The one-dimensional soft-Coulomb model of H₅⁺

Four electrons on a continuous line repel by w(r) = 1/√(r² + 0.5625), in atomic units. Fixed nuclei of charges 1, 1, 1, 1 and 1 at x = −4, −2, 0, 2 and 4 attract each with v(x) = −1/√((x + 4)² + 0.5625) − 1/√((x + 2)² + 0.5625) − 1/√(x² + 0.5625) − 1/√((x − 2)² + 0.5625) − 1/√((x − 4)² + 0.5625). E is the lowest singlet, and E′ the lowest triplet. Nuclear repulsion is not included.

Bounds, including those on v, orbital energies and Onsager's cost, are rounded outwards (lower ones down, upper ones up). Gaps and the percentage recovered come from the printed numbers.

Cutting the line at ±11 with Neumann conditions can only lower E, and v ≥ −0.487 outside. With one, two, three or four electrons out there, their repulsion dropped and the rest bounded as below, the energy is at least −5.988 − 0.487 = −6.475, −4.499 − 2 × 0.487 = −5.473, −2.501 − 3 × 0.487 = −3.962 or −4 × 0.487 = −1.948. So a lower bound for |x| < 11 holds on the whole line, up to −6.475.

At the nuclei, v(0) = −1/√16.5625 − 1/√4.5625 − 4/3 − 1/√4.5625 − 1/√16.5625 = −2.761, v(2) = −1/√36.5625 − 1/√16.5625 − 1/√4.5625 − 4/3 − 1/√4.5625 = −2.681 and v(4) = −1/√64.5625 − 1/√36.5625 − 1/√16.5625 − 1/√4.5625 − 4/3 = −2.337. Inside the cuts, orbitals 1 to 5 have energies of at least −2.501, −2.279, −2.026, −1.736, −1.464. Dropping w gives E ≥ −2 × 2.501 − 2 × 2.279 = −9.560.

Onsager: w is positive definite, so the four electrons with countercharges 0.7, 0.8, 0.7, 0.8 and 0.7 at −4, −2, 0, 2 and 4 have energy ≥ 0, self-terms included. In place of their repulsion, v becomes −0.3/√((x + 4)² + 0.5625) − 0.2/√((x + 2)² + 0.5625) − 0.3/√(x² + 0.5625) − 0.2/√((x − 2)² + 0.5625) − 0.3/√((x − 4)² + 0.5625), at a cost of ½(4 + 0.7² + 0.8² + 0.7² + 0.8² + 0.7²)w(0) + 2.24w(2) + 1.62w(4) + 1.12w(6) + 0.49w(8) ≤ 6.193. The new levels inside the cuts give E ≥ −2 × 0.607 − 2 × 0.485 − 6.193 = −8.377, recovering 47% of w's effect (about 2.54).

A preliminary trial state gives E ≤ −7.01. Bazley's inequality w ≥ P[P(w + c)⁻¹P]⁻¹P − c holds for any projection P and shift c > 0. If P keeps the orbital products with energy under the cutoff −7.01 + 6c, all others stay at or above −7.01, and a finite matrix gives the bound. Projected singly, the pairs in the orbitals (1,1,2,2), even or odd under exchange, would trade means for harmonic means:
pair | number | ⟨w⟩ | 1/⟨1/(w + 0.1)⟩ − 0.1
(1,1) even | 1 | 0.694 | 0.543
(1,2) odd | 3 | 0.532 − 0.184 ≈ 0.348 | 0.304
(1,2) even | 1 | 0.532 + 0.184 ≈ 0.716 | 0.569
(2,2) even | 1 | 0.551 | 0.364
First order is about −9.560 + 0.694 + 3 × 0.348 + 0.716 + 0.551 ≈ −6.555. The cutoff −6.41 keeps 254 singlets and gives −7.036. The best trial state's main configurations in the first eight orbitals have these uncertified weights.
orbitals | energy | in that matrix's lowest state | in the best trial state
(1,1,2,2) | −2 × 2.501 − 2 × 2.279 = −9.560 | 0.4729 | 0.4620
(1,1,2,4) | −2 × 2.501 − 2.279 − 1.736 = −9.017 | 0.1986 | 0.1996
(1,2,2,3) | −2.501 − 2 × 2.279 − 2.026 = −9.085 | 0.1615 | 0.1599
(1,1,3,3) | −2 × 2.501 − 2 × 2.026 = −9.054 | 0.0462 | 0.0470
(1,2,2,5) | −2.501 − 2 × 2.279 − 1.464 = −8.523 | 0.0219 | 0.0225
(1,2,3,4) | −2.501 − 2.279 − 2.026 − 1.736 = −8.542 | 0.0196 | 0.0199
(1,1,3,5) | −2 × 2.501 − 2.026 − 1.464 = −8.492 | 0.0147 | 0.0155
all others | – | 0.0646 | 0.0736

Rayleigh–Ritz with walls at ±11 gives upper bounds, and gaps are relative to w's effect, 2.54.
c | cutoff | Neumann states | lower | upper | gap | time
0.1 | −6.41 | 254 | −7.036 | −7.021 | 0.59% | 0.098 s
0.3 | −5.21 | 791 | −7.0289 | −7.0242 | 0.19% | 0.39 s
At the fixed cutoff −6.41, c = 0.005 gives −7.038, c = 0.05 gives −7.037, c = 0.1 gives −7.036 and c = 0.11 gives only the omitted states' −6.41 − 6 × 0.11 = −7.07. Altogether −7.0289 ≤ E ≤ −7.0242.

The same method encloses the other state.
state | bound without w (inside the cuts) | main orbitals and weight | lower | upper | minus E
lowest triplet | −9.307 | (1,1,2,3), 56% | −6.9373 | −6.9325 | [0.0869, 0.0964]

Moving the five nuclei gives:
spacings | nuclear repulsion | that plus E | E′ − E
1, 1, 1, 1 | 4w(1) + 3w(2) + 2w(3) + w(4) = 5.4970 | [−3.8732, −3.8670] | [0.3449, 0.3652]
1.5, 1.5, 1.5, 1.5 | 4w(1.5) + 3w(3) + 2w(4.5) + w(6) = 3.9591 | [−4.0536, −4.0457] | [0.1748, 0.1956]
2, 2, 2, 2 | 4w(2) + 3w(4) + 2w(6) + w(8) = 3.06503 | [−3.9639, −3.9591] | [0.0869, 0.0964]
2.5, 2.5, 2.5, 2.5 | 4w(2.5) + 3w(5) + 2w(7.5) + w(10) = 2.4909 | [−3.8272, −3.8217] | [0.0379, 0.0509]
3.5, 3.5, 3.5, 3.5 | 4w(3.5) + 3w(7) + 2w(10.5) + w(14) = 1.8049 | [−3.6020, −3.5997] | [0.0063, 0.0127]
So along this path the total has a local minimum between (1, 1, 1, 1) and (2, 2, 2, 2).